Interstitial ordering on the pyrochlore lattice, with a hard core, V₆ and V₇

The infinite pyrochlore lattice has sites (0,0,0), (1,1,0), (1,0,1), (0,1,1), repeated with periods (2,2,0), (2,0,2) and (0,2,2), with metric R² = x² + y² + z². Each site has an occupation n = 0 or 1, and H = Σ V nᵢnⱼ, counting each pair once, with couplings labelled by symmetry class. No two particles may form a pair of class 1, 2, 3, 3′, 4 or 5. The particles model guest atoms in the octahedral sites of a spinel framework, ignoring any lower symmetry of the host.

class | R² | example | pairs per site
1 | 2 | (0,0,0) to (1,1,0) | 3
2 | 6 | (0,0,0) to (2,−1,1) | 6
3 | 8 | (0,0,0) to (−2,2,0), no site at its midpoint | 3
3′ | 8 | (0,0,0) to (2,2,0), a site at its midpoint | 3
4 | 10 | (0,0,0) to (−3,1,0) | 6
5 | 14 | (0,0,0) to (3,2,1) | 12
6 | 16 | (0,0,0) to (4,0,0) | 3
7 | 18 | (0,0,0) to (4,1,1) | 6

Bound the least energy per site E₀ at each filling θ from 0 to close packing, for (V₆, V₇) = (−3, 1) and (4, −3).

With spatial averages θ = ⟨n⟩ and P = ⟨nᵢnⱼ⟩, the energy per site is E = 3V₆P₆ + 6V₇P₇. An inequality that holds in every state of a small cluster can be averaged over all the cluster's symmetry images. That makes it a linear constraint on these moments in any configuration, periodic or not. Below, a, b, c, … are the values on a cluster's sites, in order, and brackets give the classes of their pairs. Coexisting domains of two structures attain the chord between their points (θ, E). Kanamori's method proves a chord to be E₀ by writing E minus the chord as a sum of nonnegative terms.

For (−3, 1), E = −9P₆ + 6P₇. A search of periodic cells suggests these structures, with moments (θ, P₆, P₇):
I: the empty lattice; (0, 0, 0); E = 0
II: particles only at (0,1,1), with periods (4,0,0), (0,4,0), (0,0,4) (16-site cell); (1/16, 1/16, 0); E = −9/16
III: particles only where 4x + z ≡ 0 mod 15 (60-site cell); (1/15, 1/45, 1/45); E = −1/15

On the 4-site cluster a (0,−1,−1), b (0,0,0), c (4,0,0), d (0,1,1) [ab, ad, bd excluded; bc in class 6; ac, cd in 7], the integer N = a+b−c+d has ⟨N⟩ = 2θ and ⟨N²⟩ = 4θ − 2P₆ − 4P₇, so N(N−1) ≥ 0 gives L₁ = θ − P₆ − 2P₇ ≥ 0.
Chord I–II is exact, as E + 9θ = 9L₁ + 24P₇ ≥ 0.
On the 22-site cluster a (3,0,−1), b (2,1,−1), c (1,2,−1), d (3,−1,0), e (0,0,0), f (4,0,0), g (1,1,0), k (2,2,0), l (3,3,0), m (2,−1,1), o (1,0,1), p (0,1,1), r (4,1,1), s (3,2,1), t (2,3,1), u (1,−1,2), v (2,0,2), w (3,1,2), β (0,2,2), γ (4,2,2), ζ (3,0,3), η (2,1,3), add these lines, whose means follow the arrows:
  −2(a + b + c + d + f + g + k + m + o + p + r + s + t + u + v + w + η) → −34θ
  2(bη + mt + pr) − 2βγ → 4P₆
  2(aη + cη + dt + fp + tu) → 10P₇
  2cu − (el + eζ) → 0, in a further class 7′, with R² = 18
Over 54 allowed states the least sum is −2, so L₂ = 1 − 17θ + 2P₆ + 5P₇ ≥ 0.
On a (2,1,−1), b (1,2,−1), c (0,0,0), d (1,1,0), e (2,2,0), f (3,3,0), g (2,−1,1), k (1,0,1), l (0,1,1), m (−1,2,1), o (3,2,1), p (2,3,1), r (1,−1,2), s (2,0,2), t (−1,1,2), u (3,1,2), v (0,2,2), w (1,3,2), β (3,0,3), γ (2,1,3), ζ (1,2,3), η (0,3,3), add:
  a + b + g + m + r + t − 2(c + d + e + f + k + l + o + p + s + u + v + w + β + γ + ζ + η) → −26θ
  −(aγ + bζ + gp + mo + rw + tu) → −6P₆
  aβ + bη + fg + fm + rη + tβ − (aζ + bγ + gw + mu + ot + pr) → 0, in class 7
  2(cf + cβ + cη + fβ + fη + βη) − 4(at + br + gm) → 0, in class 7′
Over 70 allowed states the least sum is −2, so L₃ = 1 − 13θ − 3P₆ ≥ 0.
Chord II–III is not proved: E − (119θ − 308/37) = (369/37)L₁ + (192/37)L₂ + (116/37)L₃ ≥ 0 falls 12/37 short.
On a (1,−1,−2), b (2,0,−2), c (−1,1,−2), d (0,2,−2), e (0,−1,−1), f (−1,0,−1), g (3,0,−1), k (2,1,−1), l (1,2,−1), m (0,3,−1), o (3,−1,0), p (0,0,0), r (1,1,0), s (2,2,0), t (−1,3,0), u (2,−1,1), v (1,0,1), w (0,1,1), β (−1,2,1), γ (3,2,1), ζ (2,3,1), η (2,0,2), κ (3,1,2), ξ (0,2,2), π (1,3,2), add:
  2(a + c + o + t + κ + π) − (b + d + e + f + g + m + u + β + γ + ζ + η + ξ) − 2(k + l + p + r + s + v + w) → −14θ
  2(bη + dξ + em + fg + uζ + βγ) → 12P₆
  −3(am + aη + bκ + cg + cξ + dπ + et + fo + oζ + tγ + uπ + βκ) → −36P₇
  4(bβ + du + eγ + fζ + gξ + mη) − 2(aβ + aγ + bt + cu + cζ + do + eκ + fπ + gπ + mκ + oξ + tη) → 0, in a further class 8, with R² = 22
Over 121 allowed states the least sum is −2, so L₄ = 1 − 7θ + 6P₆ − 18P₇ ≥ 0.
Also 31/451 − θ = (6/41)L₁ + (30/451)L₂ + (1/451)L₄, so close packing lies between 1/15 and 31/451.

A linear program at fixed θ also bounds E₀, starting from the range that the one-site moment leaves each term alone (Fréchet's inequalities). The table gives its bound at the θ of II and III as larger clusters are admitted, and the worst gap there, relative to |E| = 9/16 of II.

θ | 1/16 | 1/15 | gap
each term alone (Fréchet) | −9/16 | −3/5 | 95%
plus L on ≤ 4 sites | −9/16 | −3/5 | 95%
plus L on ≤ 22 sites | −9/16 | −26/75 | 50%
plus L on ≤ 25 sites | −9/16 | −26/75 | 50%

For (4, −3), E = 12P₆ − 18P₇. The candidates are:
I: θ = 0, E = 0
IV: particles only at (0,0,0), (3,3,0), (3,0,3), (0,3,3), with periods (4,4,4), (4,−4,4), (−4,4,4) (64-site cell); (1/16, 0, 1/32); E = −9/16
III: θ = 1/15, E = −2/15

Chord I–IV is exact, as E + 9θ = 9L₁ + 21P₆ ≥ 0.
Chord IV–III is not proved: E − (103θ − 3409/451) = (390/41)L₁ + (2688/451)L₂ + (721/451)L₄ ≥ 0 falls 252/451 short.

The searches whose results were kept took 0.8 s, with candidate clusters and inequalities already listed.